Raising a lower bound with T1 and T2 operators, a few at a time: 4 electrons in 4 orbitals of methyloxirane with its C2–O bond stretched to 1.80 Å

Methyloxirane (C₃H₆O, SMILES CC1CO1, with its heavy atoms numbered from the left), with its C2–O bond stretched from 1.40 to 1.80 Å. Bond lengths in Å: C2–H8 1.08. We keep 4 electrons in 4 localized RHF/6-31G* orbitals, and freeze the other 28. Filled in the mean field: 1 = σ(C2–H8), 2 = p(C2) − p(O). Empty: 3 = σ*(C2–O), 4 = σ*(C2–H8).

Let a_p and b_p remove an up and a down electron from orbital p, and E_pq = a_p†a_q + b_p†b_q. Then H = Σ h_pq E_pq + ½ Σ (pq|rs) (E_pq E_rs − δ_qr E_ps) is defined by these rounded integrals, with h_pq = h_qp and (pq|rs) = (qp|rs) = (rs|pq). Any others are set to zero. That can drop small repulsion integrals, apart from their mean field, which we add to h. With that and the rounding, this H is only a model of the active space. Energies are in millihartree.
h11 = −2024, h22 = −1655, h33 = −1414, h44 = −1078, h12 = −53, h13 = −54, h14 = −91, h23 = −58, h24 = −16, h34 = −37
(11|11) = 715, (11|22) = 293, (11|33) = 450, (11|44) = 653, (22|22) = 601, (22|33) = 464, (22|44) = 287, (33|33) = 569, (33|44) = 444, (44|44) = 651
(12|12) = 8, (13|13) = 33, (14|14) = 158, (23|23) = 112, (24|24) = 5, (34|34) = 26
(11|13) = 4, (11|14) = 12, (11|23) = 91, (11|24) = 11, (11|34) = 4, (22|12) = 10, (22|13) = 27, (22|14) = 42, (22|23) = −108, (22|24) = −2, (22|34) = 17, (33|12) = 11, (33|13) = 19, (33|14) = 106, (33|23) = 34, (33|24) = 4, (33|34) = 8, (44|13) = 2, (44|14) = −8, (44|23) = 88, (44|24) = 10
(12|13) = 15, (12|14) = 4, (12|23) = 3, (12|24) = 5, (12|34) = 11, (13|14) = 2, (13|24) = 10, (13|34) = 25, (14|23) = 32, (14|24) = −3, (14|34) = −4, (23|24) = 7, (23|34) = −3, (24|34) = 10

E₀ is the lowest energy of this finite-basis H for 4 electrons with total spin 0. ⟨H⟩ is linear in the moments γ_pq = ⟨E_pq⟩ and Γ(pq|rs) = ⟨E_pq E_rs⟩ − δ_qr γ_ps, the spin-free one- and two-electron reduced density matrices (RDMs). As H is real, we can take the state to be real, with γ_pq = γ_qp and Γ(pq|rs) = Γ(rs|pq) = Γ(qp|sr). Minimizing ⟨H⟩ over all values of the moments that meet a chosen set of necessary conditions is a semidefinite program, and gives a lower bound (the variational 2-RDM method, or bootstrap).

Our operators are the excitations E_pq, the triplet excitations M_pq = √6 b_p†a_q, the singlet pairs S_pq = b_q a_p + b_p a_q, the triplet pairs T_pq = √6 a_q a_p, the hole pairs S† and T†, and c_p = √2 a_p and c†. The square roots only clear fractions. Averaging a state over all directions of its spin leaves γ and Γ unchanged, so we always do so, for trial states too. Then γ and Γ determine the averages of our operators' products, through ⟨a_p†a_q⟩ = γ_pq/2, ⟨a_p†b_r†b_s a_q⟩ = [2Γ(pq|rs) + Γ(ps|rq)]/6 and ⟨a_p†a_r†a_s a_q⟩ = [Γ(pq|rs) − Γ(ps|rq)]/6, and the same with a and b exchanged.

The N-representability conditions that we impose are:
- Sum rules, two for the number of electrons and one for the total spin: Σ γ_pp = 4, Σ_r Γ(pq|rr) = 3γ_pq and Σ_r Γ(pr|rq) = 0.
- The square O†O has ⟨O†O⟩ ≥ 0 for every real combination O of the operators in a chosen basis, so that their moment matrix ⟨A†B⟩ is positive semidefinite. It has a block for each type of operator, and the constant 1 counts as type E. Complete blocks give the P (S, T), Q (S†, T†) and G (E, M) conditions.

For a cubic operator O, the three-body terms cancel in the anticommutator {O†, O} = O†O + OO†, which we take as its square. So ⟨{O†, O}⟩ ≥ 0 is one more condition on the same moments (Erdahl). Cubic operators in the basis get blocks of their own, with entries ⟨{A†, B}⟩. The blocks Ec and Ma hold the products E_pq c_r (spin 1/2) and M_pq a_r (spin 3/2), and if complete they give the T2 condition. Sc and Ta hold S_pq c_r (spin 1/2) and T_pq a_r (spin 3/2), and give T1. Not all are independent, as S_pq c_r + S_qr c_p + S_rp c_q = 0.

This H is small enough to diagonalize, so we do that first. To make a trial state, we take the main kets of the exact lowest state, and optimize and round their amplitudes. This trial state, which we don't normalize, gives an upper bound. In its kets, pq creates the singlet pair a_p†b_q† + a_q†b_p†, and pp creates a_p†b_p†.
ψ = 1000|11 22⟩ − 117|11 33⟩ − 86|22 44⟩ + 34|11 23⟩ − 22|14 23⟩ − 19|22 33⟩ − 12|13 24⟩ + 10|33 44⟩ + 7|14 33⟩ − 5|11 34⟩ − 4|12 33⟩ − 4|13 22⟩ − 4|14 22⟩ − 3|12 44⟩ − 3|23 44⟩
Its energy is U ≈ −4915.384, and its correlation energy, counted from its first ket, is 29. The orbitals hold 1.98, 1.97, 0.03 and 0.02 electrons. By the gap we mean U minus the lower bound, and by a gain or loss a rise or fall of the lower bound. We also use E₀ to judge our progress and decide when to stop.

We start with every linear and quadratic operator in the basis. The bound is then −4916.714.

At each step we look for single operators or small groups that would rule out the current minimizer, and shortlist them, mainly by cheap estimates that use ψ. We try each candidate by solving again, and keep the one that raises the bound most per operator. Those that we show or work through are picked afterwards: the winner, and a sample that favours large gains and violations. Choices are made before rounding, and ties or very near ties are broken arbitrarily. Gains, losses and computed bounds follow from the rounded gaps, so a very small gain or loss shows as zero. Moments, matrix entries, weights and other diagnostics are each rounded from unrounded values, so they can disagree in the last digits, or show as zero when small. Numbers are computed in floating point unless they are called proved. Proved bounds are rounded outwards, and the windows between them come from the printed numbers, as do percentages. By the minimizer we mean the optimal moments, taken near their analytic centre if they aren't unique.

The dual solution is a certificate: it writes ⟨H⟩ as the bound plus nonnegative terms, such as weighted squares. A term's slack is its value in ψ, so the slacks add up to the gap and show where the bound, or ψ, falls short. In a tight certificate, an operator's square can therefore have a large weight only if the operator nearly annihilates ψ. A certificate's split into squares isn't unique, so squares that we quote in different places can come from different splits. If a square averages to −v at the minimizer, forcing it up to zero should raise the bound by about kv²/2, where k is its stiffness. A new operator often gains more than that, since it allows other squares too. One extra solve gives the stiffness of every square: 1/k = gᵀ(∇²Φ)⁻¹g, where g is the gradient of that average with respect to the independent moments, and Φ = −μ Σ log det is the interior-point solver's barrier, summed over the blocks and scalar inequalities, at the central path's point with μ = gap/200.

Step 1. The gap is 1.330. We try 22 candidates, and show 7.
Slack in each block or other part of the certificate, leaving out any that rounds to zero: E 0.73, M 0.25, S 0.03, S† 0.20, T 0.06, T† 0.06.
Terms with most slack, taking at most one from each block: the square of E33 + E22 + 0.57 E12 − 2.03 + … with weight 80 has 0.47; the square of M33 − 0.86 M11 + 0.34 M23 − 0.21 M14 + … with weight 35 has 0.21.
(a) The minimizer has Γ(33|44) = 0.007 (0.002 in ψ). For A = E31c4 and B = E13c4,
⟨{A†, A}⟩ = 2γ33 + Γ(11|44) + 2Γ(13|31) − Γ(33|44) = −0.0007
⟨{A†, B}⟩ = 2Γ(13|13) = −0.10, ⟨{B†, B}⟩ = 2γ11 − Γ(11|44) + 2Γ(13|31) + Γ(33|44) = 3.91
So O = A + 0.02B has ⟨{O†, O}⟩ = −0.0031, against 0.00042 in ψ.
Adding E13c4 and E31c4 would give the enlarged matrix the lowest eigenvalue −0.0030, whose eigenvector's square has stiffness 64000, which suggests a gain of 0.29. They gain 0.170, and separately they gain 0.000 and 0.015.
(b) The minimizer has Γ(12|34) = −0.019 (−0.013 in ψ; coefficient 22 in ⟨H⟩, counting every term with this moment). For A = M11a4, B = M12a3 and C = M21a3,
⟨{A†, A}⟩ = 3γ11 − 3Γ(11|11) − Γ(11|44) − 2Γ(14|41) = 0.0001
⟨{A†, B}⟩ = Γ(12|43) − Γ(13|42) = 0.000, ⟨{B†, B}⟩ = 3γ11 − 2Γ(11|22) − 2Γ(11|33) − Γ(12|21) − Γ(13|31) + Γ(22|33) − Γ(23|32) = 0.001
⟨{A†, C}⟩ = −2Γ(12|34) − Γ(14|32) = 0.025, ⟨{B†, C}⟩ = −3Γ(12|12) = −0.010, ⟨{C†, C}⟩ = 3γ22 − 2Γ(11|22) + Γ(11|33) − Γ(12|21) − Γ(13|31) − 2Γ(22|33) − Γ(23|32) = 0.12
So O = A − 0.3B − 0.2C has ⟨{O†, O}⟩ = −0.0062, against 0.00059 in ψ.
Adding M11a4, M12a3 and M21a3 would give eigenvalue −0.0055 and stiffness 87000, so we expect 1.3. They gain 0.736, though none of them helps alone.
Gains from other candidates: E21c4 and E34c4 → 0.243; M11a4 and M21a3 → 0.394; S11c3 and S12c4 → 0.298; S13c4 → 0.050; S34c1 and S44c2 → 0.278.
We keep M11a4, M12a3 and M21a3. Since M21a3 puts an electron into the nearly full p(C2) − p(O), and its adjoint puts an electron into the nearly full σ(C2–H8), both nearly annihilate ψ, and its square averages to only 0.12 there. The new certificate has M21a3 in the square of M11a4 − 0.7 M12a3 − 0.21 M21a3, with weight 122, and its cross terms with M21a3 supply 52 of the coefficient 64 of Γ(14|32) in ⟨H⟩.

Step 2. The gap is 0.594. We try 26 candidates, and show 9.
Terms with most slack: the square of E14 − 0.82 E23 + 0.69 E33 − 1.32 + … with weight 163 has 0.19; the square of S22† − 0.47 S23† + 0.15 S11† + 0.1 S33† + … with weight 101 has 0.09; the square of M11a4 − 0.7 M12a3 − 0.21 M21a3 with weight 122 has 0.05.
(a) The minimizer has Γ(13|13) = −0.049 (−0.037 in ψ; coefficient 33 in ⟨H⟩) and Γ(13|31) = −0.0295 (−0.0305 in ψ; coefficient 33 in ⟨H⟩). For A = M12a3 and B = M31a2,
⟨{A†, A}⟩ = 3γ11 − 2Γ(11|22) − 2Γ(11|33) − Γ(12|21) − Γ(13|31) + Γ(22|33) − Γ(23|32) = 0.0009
⟨{A†, B}⟩ = 3Γ(13|13) = −0.146, ⟨{B†, B}⟩ = 3γ33 + Γ(11|22) − 2Γ(11|33) − Γ(12|21) − Γ(13|31) − 2Γ(22|33) − Γ(23|32) = 5.86
So O = A + 0.02B has ⟨{O†, O}⟩ = −0.0026, against 0.00015 in ψ.
Adding M31a2 would give eigenvalue −0.0041 and stiffness 12000, so we expect 0.10. It gains 0.180.
(b) The minimizer has γ44 = 0.0173 (0.0163 in ψ) and Γ(13|13) = −0.049 (−0.037 in ψ; coefficient 33 in ⟨H⟩). For A = S11c4 and B = S33c4,
⟨{A†, A}⟩ = 8 − 8γ11 − 4γ44 + 4Γ(11|11) + 4Γ(11|44) = 0.0012
⟨{A†, B}⟩ = 4Γ(13|13) = −0.19, ⟨{B†, B}⟩ = 8 − 8γ33 − 4γ44 + 4Γ(33|33) + 4Γ(33|44) = 7.81
So O = A + 0.02B has ⟨{O†, O}⟩ = −0.0033, against 0.00020 in ψ.
Adding S11c4 and S33c4 would give eigenvalue −0.0036 and stiffness 20000, so we expect 0.13. They gain 0.168, though neither helps alone.
Gains from other candidates: M21a2 → 0.052; M31a3 → 0.033; M31a3, M32a4 and M42a3 → 0.101; M32a3 → 0.033; M41a3 → 0.040; M42a4 → 0.017; M43a4 → 0.018.
We keep M31a2, which takes two electrons from σ(C2–H8) and p(C2) − p(O) and puts one into σ*(C2–O). To see why M12a3 and M31a2 go together, note that M12a3|22 33⟩ = M31a2|11 22⟩. These kets have amplitudes −19 and 1000 in ψ, so they cancel in M12a3 + 0.019 M31a2. Its square averages to 0.00015 in ψ, against 0.0023 for M12a3 alone. The new certificate has M31a2 in the square of M12a3 − 0.19 M11a4 + 0.023 M31a2 + …, with weight 138, and its cross terms with M31a2 supply 19 of the coefficient 33 of Γ(13|13) in ⟨H⟩.

Step 3. The gap is 0.414. We try 27 candidates, and show 10.
Terms with most slack: the square of E23 − 0.99 E14 − 0.6 E33 + 1.16 + … with weight 134 has 0.15; the square of M11a4 − 0.17 M21a3 + 0.04 M12a3 + … with weight 108 has 0.038.
The minimizer has Γ(11|13) = −0.028 (−0.007 in ψ; coefficient 8 in ⟨H⟩) and Γ(12|34) = −0.0145 (−0.0131 in ψ; coefficient 22 in ⟨H⟩). For A = M11a4, B = M21a3 and C = M13a4,
⟨{A†, A}⟩ = 3γ11 − 3Γ(11|11) − Γ(11|44) − 2Γ(14|41) = 0.0022
⟨{A†, B}⟩ = −2Γ(12|34) − Γ(14|32) = 0.0162, ⟨{B†, B}⟩ = 3γ22 − 2Γ(11|22) + Γ(11|33) − Γ(12|21) − Γ(13|31) − 2Γ(22|33) − Γ(23|32) = 0.121
⟨{A†, C}⟩ = −3Γ(11|13) + Γ(13|44) − Γ(14|43) = 0.085, ⟨{B†, C}⟩ = 3Γ(12|14) = 0.00, ⟨{C†, C}⟩ = 3γ11 − 2Γ(11|33) − 2Γ(11|44) − Γ(13|31) − Γ(14|41) + Γ(33|44) − Γ(34|43) = 5.86
So O = A − 0.13B − 0.01C has ⟨{O†, O}⟩ = −0.0011, against 0.00047 in ψ.
Adding M13a4 would give eigenvalue −0.0013 and stiffness 20000, so we expect 0.017. It gains 0.042.
Other candidates:
add | lowest eigenvector of the enlarged matrix | eigenvalue −v | eigenvector's square in ψ | k | kv²/2 | gain
M11a2 | 0.7 M12a3 − 0.5 M11a2 + 0.5 M11a4 − 0.09 M21a3 + … | −0.00062 | 0.00052 | 16000 | 0.003 | 0.006
M11a2, M22a3, M32a3 | 0.6 M32a3 + 0.5 M11a2 − 0.5 M12a3 + 0.3 M22a3 + … | −0.0029 | 0.0011 | 7400 | 0.031 | 0.074
M11a2, M32a3 | 0.6 M32a3 − 0.6 M12a3 + 0.5 M11a2 + 0.2 M11a4 + … | −0.0025 | 0.0011 | 7200 | 0.023 | 0.055
M12a4 | 0.9 M12a3 + 0.4 M11a4 − 0.09 M21a3 + 0.04 M12a4 + … | −0.00022 | 0.00022 | 730000 | 0.018 | 0.018
M21a2 | 0.9 M12a3 + 0.3 M21a2 − 0.2 M11a4 + 0.03 M31a2 + … | −0.00015 | 0.00021 | 96000 | 0.001 | 0.003
M31a4 | 0.8 M12a3 − 0.6 M11a4 + 0.2 M31a4 + 0.07 M21a3 + … | −0.00014 | 0.00013 | 62000 | 0.001 | 0.004
M32a3 | 0.6 M12a3 − 0.6 M32a3 − 0.5 M11a4 + 0.08 M21a3 + … | −0.0016 | 0.00092 | 14000 | 0.018 | 0.054
M41a2 | M11a4 − 0.2 M21a3 − 0.1 M12a3 + 0.006 M41a2 + … | −0.00025 | 0.00027 | 650000 | 0.020 | 0.025
S13c4, S23c4 | 0.9 S13c4 + 0.3 S23c4 | −0.00072 | 0.00092 | 14000 | 0.004 | 0.004
We keep M32a3, which takes two electrons from p(C2) − p(O) and σ*(C2–O) and puts one into σ*(C2–O).

Step 4. The gap is 0.360. We try 26 candidates, and show 7.
Slack by part: E 0.208, M 0.026, S 0.008, S† 0.024, T 0.023, T† 0.023, Ma 0.048.
The minimizer has Γ(12|31) = −0.0595 (−0.0588 in ψ; coefficient 30 in ⟨H⟩) and Γ(13|31) = −0.0310 (−0.0305 in ψ; coefficient 33 in ⟨H⟩). For A = M11a2, B = M32a3 and C = M11a3,
⟨{A†, A}⟩ = 3γ11 − 3Γ(11|11) − Γ(11|22) − 2Γ(12|21) = 0.0015
⟨{A†, B}⟩ = Γ(11|33) + 2Γ(13|31) = −0.0019, ⟨{B†, B}⟩ = 3γ33 − Γ(22|33) − 2Γ(23|32) − 3Γ(33|33) = 0.0025
⟨{A†, C}⟩ = −Γ(11|23) − 2Γ(12|31) = 0.0024, ⟨{B†, C}⟩ = −Γ(11|23) − 2Γ(12|31) = 0.0024, ⟨{C†, C}⟩ = 3γ11 − 3Γ(11|11) − Γ(11|33) − 2Γ(13|31) = 0.007
So O = A + 0.8B − 0.5C has ⟨{O†, O}⟩ = −0.0025, against 0.0011 in ψ.
Adding M11a2 and M11a3 would give eigenvalue −0.0019 and stiffness 6100, so we expect 0.011. They gain 0.019, and separately they gain 0.001 and 0.006.
Other candidates:
add | eigenvector | −v | in ψ | k | kv²/2 | gain
M11a2, M22a3 | 0.7 M11a2 + 0.6 M22a3 + 0.5 M32a3 − 0.1 M11a4 + … | −0.0023 | 0.00018 | 8300 | 0.022 | 0.020
M12a4 | M12a3 + 0.05 M12a4 − 0.04 M32a3 − 0.03 M21a3 + … | −0.00027 | 0.00013 | 430000 | 0.016 | 0.024
M21a4 | 0.9 M12a3 − 0.4 M21a4 + 0.2 M11a4 − 0.06 M21a3 + … | −0.00040 | 0.000090 | 220000 | 0.018 | 0.039
M31a4 | 0.9 M11a4 − 0.3 M31a4 + 0.2 M12a3 − 0.1 M21a3 + … | −0.00010 | 0.00025 | 150000 | 0.001 | 0.003
M41a2 | M11a4 + 0.2 M32a3 − 0.2 M21a3 + 0.007 M41a2 + … | −0.00025 | 0.00024 | 690000 | 0.022 | 0.024
S12c4, S13c4 | 0.9 S13c4 + 0.4 S12c4 | −0.0011 | 0.00051 | 12000 | 0.007 | 0.006
We keep M21a4, which takes two electrons from σ(C2–H8) and σ*(C2–H8) and puts one into p(C2) − p(O). Since M21a4 takes an electron from the nearly empty σ*(C2–H8), and its adjoint puts an electron into the nearly full σ(C2–H8), both nearly annihilate ψ, and its square averages to only 0.0024 there. The new certificate has M21a4 in the square of M12a3 − 0.27 M21a4 + 0.023 M31a2 + …, with weight 155, and its cross terms with M21a4 supply 5.8 of the coefficient 14 of Γ(23|24) in ⟨H⟩.

Step 5. The gap is 0.321. We try 26 candidates, and show 9.
(a) The minimizer has Γ(12|31) = −0.0594 (−0.0588 in ψ; coefficient 30 in ⟨H⟩). For A = M22a3, B = M11a2, C = M11a3 and D = M12a4,
⟨{A†, A}⟩ = 3γ22 − 3Γ(22|22) − Γ(22|33) − 2Γ(23|32) = 0.00191
⟨{A†, B}⟩ = Γ(11|23) + 2Γ(12|31) = −0.00217, ⟨{B†, B}⟩ = 3γ11 − 3Γ(11|11) − Γ(11|22) − 2Γ(12|21) = 0.0016
⟨{A†, C}⟩ = −Γ(11|22) − 2Γ(12|21) = −0.0039, ⟨{B†, C}⟩ = −Γ(11|23) − 2Γ(12|31) = 0.0022, ⟨{C†, C}⟩ = 3γ11 − 3Γ(11|11) − Γ(11|33) − 2Γ(13|31) = 0.0073
⟨{A†, D}⟩ = −2Γ(12|34) − Γ(14|32) = 0.016, ⟨{B†, D}⟩ = 3Γ(11|14) + Γ(12|24) − Γ(14|22) = −0.01, ⟨{C†, D}⟩ = Γ(12|34) − Γ(14|32) = −0.03, ⟨{D†, D}⟩ = 3γ11 − 2Γ(11|22) − 2Γ(11|44) − Γ(12|21) − Γ(14|41) + Γ(22|44) − Γ(24|42) = 0.13
So O = A + 0.6B + 0.3C − 0.005D has ⟨{O†, O}⟩ = −0.0010, against 0.00046 in ψ.
Adding M11a2, M11a3, M12a4 and M22a3 would give eigenvalue −0.0031 and stiffness 8600, so we expect 0.041. They gain 0.146.
(b) The minimizer has Γ(12|31) = −0.0594 (−0.0588 in ψ; coefficient 30 in ⟨H⟩) and Γ(33|33) = 0.0285 (0.0278 in ψ). For A = M11a3, B = M32a3 and C = M12a4,
⟨{A†, A}⟩ = 3γ11 − 3Γ(11|11) − Γ(11|33) − 2Γ(13|31) = 0.0073
⟨{A†, B}⟩ = −Γ(11|23) − 2Γ(12|31) = 0.0022, ⟨{B†, B}⟩ = 3γ33 − Γ(22|33) − 2Γ(23|32) − 3Γ(33|33) = 0.0024
⟨{A†, C}⟩ = Γ(12|34) − Γ(14|32) = −0.0270, ⟨{B†, C}⟩ = −2Γ(13|34) − Γ(14|33) = 0.0036, ⟨{C†, C}⟩ = 3γ11 − 2Γ(11|22) − 2Γ(11|44) − Γ(12|21) − Γ(14|41) + Γ(22|44) − Γ(24|42) = 0.130
So O = A − 0.9B + 0.2C has ⟨{O†, O}⟩ = −0.0016, against 0.00076 in ψ.
Adding M11a3 and M12a4 would give eigenvalue −0.0017 and stiffness 18000, so we expect 0.026. They gain 0.036, and separately they gain 0.005 and 0.001.
Gains from other candidates: M11a2, M12a4 and M22a3 → 0.084; M11a2 and M22a3 → 0.030; M31a3 → 0.009; M41a2 → 0.021; M41a4 → 0.014; M42a3 → 0.021; S13c4 and S24c1 → 0.009.
We keep M11a2, M11a3, M12a4 and M22a3.

Step 6. The gap is 0.175. We try 23 candidates, and show 10.
(a) The minimizer has Γ(33|33) = 0.0285 (0.0278 in ψ). For A = M21a2, B = M31a3, C = M32a4 and D = M31a2,
⟨{A†, A}⟩ = 3γ22 − Γ(11|22) − 2Γ(12|21) − 3Γ(22|22) = 0.00755
⟨{A†, B}⟩ = −Γ(22|33) − 2Γ(23|32) = −0.00892, ⟨{B†, B}⟩ = 3γ33 − Γ(11|33) − 2Γ(13|31) − 3Γ(33|33) = 0.0124
⟨{A†, C}⟩ = Γ(12|34) + 2Γ(14|32) = 0.0113, ⟨{B†, C}⟩ = Γ(12|34) − Γ(14|32) = −0.0260, ⟨{C†, C}⟩ = 3γ33 − 2Γ(22|33) + Γ(22|44) − Γ(23|32) − Γ(24|42) − 2Γ(33|44) − Γ(34|43) = 0.126
⟨{A†, D}⟩ = 3γ23 − 2Γ(11|23) − Γ(12|31) − 3Γ(22|23) = −0.2000, ⟨{B†, D}⟩ = Γ(11|23) − Γ(12|31) − 3Γ(23|33) = 0.2008, ⟨{C†, D}⟩ = Γ(12|24) + Γ(13|34) − Γ(14|22) + 2Γ(14|33) = 0.013, ⟨{D†, D}⟩ = 3γ33 + Γ(11|22) − 2Γ(11|33) − Γ(12|21) − Γ(13|31) − 2Γ(22|33) − Γ(23|32) = 5.85
So O = A − 0.6B − 0.23C + 0.06D has ⟨{O†, O}⟩ = −0.00075, against 0.00057 in ψ.
Adding M21a2, M31a3 and M32a4 would give eigenvalue −0.0014 and stiffness 18000, so we expect 0.018. They gain 0.064, and separately they gain 0.010, 0.004 and 0.006.
(b) For A = M21a2, B = M32a4 and C = M31a2,
⟨{A†, A}⟩ = 3γ22 − Γ(11|22) − 2Γ(12|21) − 3Γ(22|22) = 0.00755
⟨{A†, B}⟩ = Γ(12|34) + 2Γ(14|32) = 0.0113, ⟨{B†, B}⟩ = 3γ33 − 2Γ(22|33) + Γ(22|44) − Γ(23|32) − Γ(24|42) − 2Γ(33|44) − Γ(34|43) = 0.126
⟨{A†, C}⟩ = 3γ23 − 2Γ(11|23) − Γ(12|31) − 3Γ(22|23) = −0.2000, ⟨{B†, C}⟩ = Γ(12|24) + Γ(13|34) − Γ(14|22) + 2Γ(14|33) = 0.013, ⟨{C†, C}⟩ = 3γ33 + Γ(11|22) − 2Γ(11|33) − Γ(12|21) − Γ(13|31) − 2Γ(22|33) − Γ(23|32) = 5.85
So O = A − 0.1B + 0.034C has ⟨{O†, O}⟩ = −0.00038, against 0.00010 in ψ.
Adding M21a2 and M32a4 would give eigenvalue −0.0011 and stiffness 43000, so we expect 0.026. They gain 0.053, and separately they gain 0.010 and 0.006.
Gains from other candidates: M21a2 → 0.010; M21a2 and M22a4 → 0.028; M21a2, M22a4 and M23a4 → 0.065; M21a2 and M33a4 → 0.028; M31a4 → 0.004; M41a3 → 0.017; M41a4 → 0.002; M42a3 → 0.022.
We keep M21a2 and M32a4.

Step 7. The gap is 0.122. We try 19 candidates, and show 8.
Terms with most slack: the square of E14 + 0.56 E23 + 0.25 E13 + 0.16 E33 + … with weight 172 has 0.037; the square of M11a3 + 0.52 M11a2 − 0.5 M32a3 + 0.27 M12a4 + … with weight 136 has 0.019.
(a) The minimizer has Γ(14|33) = −0.0060 (−0.0049 in ψ; coefficient 212 in ⟨H⟩) and Γ(11|33) = 0.0605 (0.0597 in ψ). For A = M12a3, B = M21a2 and C = M42a3,
⟨{A†, A}⟩ = 3γ11 − 2Γ(11|22) − 2Γ(11|33) − Γ(12|21) − Γ(13|31) + Γ(22|33) − Γ(23|32) = 0.00234
⟨{A†, B}⟩ = 3Γ(12|13) = 0.00384, ⟨{B†, B}⟩ = 3γ22 − Γ(11|22) − 2Γ(12|21) − 3Γ(22|22) = 0.0080
⟨{A†, C}⟩ = 3γ14 − Γ(12|24) − Γ(13|34) − 2Γ(14|22) − 2Γ(14|33) = 0.00062, ⟨{B†, C}⟩ = Γ(12|43) + 2Γ(13|42) = −0.00147, ⟨{C†, C}⟩ = 3γ44 + Γ(22|33) − 2Γ(22|44) − Γ(23|32) − Γ(24|42) − 2Γ(33|44) − Γ(34|43) = 0.0022
So O = A − 0.6B − 0.6C has ⟨{O†, O}⟩ = −0.00040, against 0.00064 in ψ.
Adding M42a3 would give eigenvalue −0.00037 and stiffness 210000, so we expect 0.014. It gains 0.023.
(b) The minimizer has Γ(33|33) = 0.0282 (0.0278 in ψ) and Γ(14|33) = −0.0060 (−0.0049 in ψ; coefficient 212 in ⟨H⟩). For A = M33a4, B = M41a4, C = M21a3 and D = M23a4,
⟨{A†, A}⟩ = 3γ33 − 3Γ(33|33) − Γ(33|44) − 2Γ(34|43) = 0.00786
⟨{A†, B}⟩ = −2Γ(13|34) − Γ(14|33) = 0.00304, ⟨{B†, B}⟩ = 3γ44 − Γ(11|44) − 2Γ(14|41) − 3Γ(44|44) = 0.0021
⟨{A†, C}⟩ = Γ(12|34) + 2Γ(14|32) = 0.0111, ⟨{B†, C}⟩ = −Γ(23|44) − 2Γ(24|43) = −0.0006, ⟨{C†, C}⟩ = 3γ22 − 2Γ(11|22) + Γ(11|33) − Γ(12|21) − Γ(13|31) − 2Γ(22|33) − Γ(23|32) = 0.125
⟨{A†, D}⟩ = 3γ23 − 3Γ(23|33) − 2Γ(23|44) − Γ(24|43) = 0.2004, ⟨{B†, D}⟩ = −2Γ(13|24) − Γ(14|23) = 0.071, ⟨{C†, D}⟩ = Γ(12|24) + Γ(13|34) + 2Γ(14|22) − Γ(14|33) = −0.015, ⟨{D†, D}⟩ = 3γ22 − 2Γ(22|33) − 2Γ(22|44) − Γ(23|32) − Γ(24|42) + Γ(33|44) − Γ(34|43) = 5.85
So O = A − 0.4B − 0.1C − 0.03D has ⟨{O†, O}⟩ = −0.00040, against 0.00016 in ψ.
Adding M23a4, M33a4 and M41a4 would give eigenvalue −0.00071 and stiffness 64000, so we expect 0.016. They gain 0.034, and separately they gain 0.003, 0.008 and 0.011.
Gains from other candidates: M13a4 → 0.004; M23a4, M31a3 and M33a4 → 0.034; M31a3 → 0.011; M31a4 → 0.005; M33a4 → 0.008; S11c4, S23c4 and S44c1 → 0.002.
We keep M42a3, which takes two electrons from p(C2) − p(O) and σ*(C2–O) and puts one into σ*(C2–H8).

Step 8. The gap is 0.099. We try 14 candidates, and show 9.
Slack by part: E 0.034, M 0.008, S 0.007, S† 0.017, T 0.002, T† 0.002, Ma 0.029.
add | eigenvector | −v | in ψ | k | kv²/2 | gain
M13a4 | 0.6 M21a4 − 0.5 M11a4 − 0.4 M12a3 + 0.006 M13a4 + … | −0.000076 | 0.000029 | 850000 | 0.002 | 0.003
M22a4 | 0.4 M21a4 − 0.4 M12a3 − 0.4 M22a3 + 0.4 M22a4 + … | −0.00020 | 0.000019 | 140000 | 0.003 | 0.009
M22a4, M23a4, M33a4 | 0.6 M42a3 + 0.5 M33a4 − 0.4 M22a4 + 0.2 M32a3 + … | −0.00056 | 0.000043 | 23000 | 0.004 | 0.014
M23a4 | 0.7 M42a3 − 0.5 M12a3 − 0.4 M22a3 − 0.018 M23a4 + … | −0.00028 | 0.000034 | 120000 | 0.005 | 0.011
M31a3 | 0.6 M31a3 − 0.4 M21a4 − 0.4 M11a2 − 0.3 M11a3 + … | −0.00018 | 0.00010 | 120000 | 0.002 | 0.005
M31a4 | 0.5 M12a3 + 0.5 M21a2 + 0.4 M11a3 − 0.2 M31a4 + … | −0.000075 | 0.000090 | 410000 | 0.001 | 0.002
M33a4 | 0.5 M22a3 + 0.5 M12a3 − 0.4 M42a3 + 0.4 M33a4 + … | −0.00020 | 0.000019 | 120000 | 0.002 | 0.009
M41a2 | 0.6 M21a4 + 0.4 M22a3 + 0.4 M12a3 + 0.015 M41a2 + … | −0.00027 | 0.000036 | 160000 | 0.006 | 0.010
M41a4 | 0.6 M41a4 + 0.4 M11a2 + 0.4 M21a4 + 0.3 M11a3 + … | −0.00014 | 0.000069 | 220000 | 0.002 | 0.005
We keep M23a4, which takes two electrons from σ*(C2–O) and σ*(C2–H8) and puts one into p(C2) − p(O).

With 14 operators added, the bound is −4915.472 and the gap is 0.088. We stop here, because little is left to gain in this way.

To judge what completing one block would gain, we can add up kv²/2 over the negative eigenvectors that it would have at the last minimizer:
block | lowest eigenvalue | Σ kv²/2 | gain
Ec | −0.0014 | 0.056 | 0.072
Ma | −0.00032 | 0.007 | 0.021
Sc | −0.00037 | 0.007 | 0.021
Ta | 0 | 0 | 0.000
Completing every cubic block would leave a gap of 0.016.

To see which of the first 7 choices still matter, we take each out of the final basis in turn:
operators | gain when added | loss if removed now
M11a4, M12a3, M21a3 | 0.736 | 0.144
M31a2 | 0.180 | 0.120
M32a3 | 0.054 | 0.103
M21a4 | 0.039 | 0.022
M11a2, M11a3, M12a4, M22a3 | 0.146 | 0.160
M21a2, M32a4 | 0.053 | 0.053
M42a3 | 0.023 | 0.031

A cheaper search takes the candidate with the highest score per operator at each step, without trying the others. Let −v be the lowest eigenvalue that the candidate's block would have at the minimizer, and s the average in ψ of that eigenvector's square. To offset the factors √6, we divide the violations in blocks Ma and Ta by 1.5 before comparing them. From the same start, each score picks up to 13 operators, and stops sooner if it finds no candidate that fits. These are its picks, and the gap after each:
By the violation v: S11c3 and S12c4 → 1.032; S22c3 → 0.865; S24c1 → 0.661; S44c3 → 0.480; S13c4 → 0.460; S24c3 → 0.426; S23c1 → 0.348; S14c3 → 0.271; S33c4 → 0.236; S11c4 → 0.172; S22c1 and S22c4 → 0.112.
By the relative violation v/(v + s): S13c4 → 1.280; S23c4 → 1.264; S14c2 → 1.252; S11c4 → 1.166; S33c4 → 0.948; S13c2 → 0.881; S33c1 → 0.814; S34c2 → 0.553; S24c1 → 0.450; S12c3 → 0.327; S22c4 → 0.254; S22c3 → 0.158; S22c1 → 0.142.
By their product v²/(v + s): S11c3 and S12c4 → 1.032; S22c3 → 0.865; S24c1 → 0.661; S44c3 → 0.480; S13c4 → 0.460; S24c3 → 0.426; S23c1 → 0.348; S14c3 → 0.271; S33c4 → 0.236; S11c4 → 0.172; S22c1 and S22c4 → 0.112.
By the estimate kv²/2, capped at gap × v/(v + s): M11a4, M12a3 and M21a3 → 0.594; M31a2 → 0.414; M41a2 → 0.389; M12a4 → 0.330; M32a3 → 0.268; M22a3 → 0.232; M42a4 → 0.212; M41a3 → 0.187; M23a4 → 0.160; M21a2 → 0.139; M32a4 → 0.126.
The search above left 0.099 after 13 operators.

The sum-of-squares certificate for the conditions that we chose, rounded to rational numbers and verified in exact arithmetic, proves E₀ ≥ −4915.473. These are some of its main squares:
weight | operator | slack
207 | S22† − 0.27 S23† + 0.11 S33† + 0.09 S12† + … | 0.010
202 | E14 + 0.45 E23 + 0.22 E13 + 0.12 + … | 0.028
126 | S11† + 0.13 S12† + 0.09 S44† + … | 0.007
141 | M11a3 + 0.53 M11a2 − 0.45 M32a3 + 0.26 M12a4 + … | 0.011
122 | M21a2 + 0.23 M42a3 − 0.06 M11a4 − 0.06 M32a4 + … | 0.003
105 | M12a3 − 0.48 M21a4 − 0.28 M42a3 + 0.1 M11a4 + … | 0.003
Note that S11†|22 44⟩ = S44†|11 22⟩. These kets have amplitudes −86 and 1000 in ψ, so they cancel in S11† + 0.086 S44†. Its square averages to 0.0014 in ψ, against 0.031 for S11† alone.

With the trial state, we have proved −4915.473 ≤ E₀ ≤ −4915.383, a window of 0.090, or 0.31% of ψ's correlation energy. Our earlier diagonalization gave E₀ ≈ −4915.400, so the lower bound is off by 0.073 and the upper by 0.017.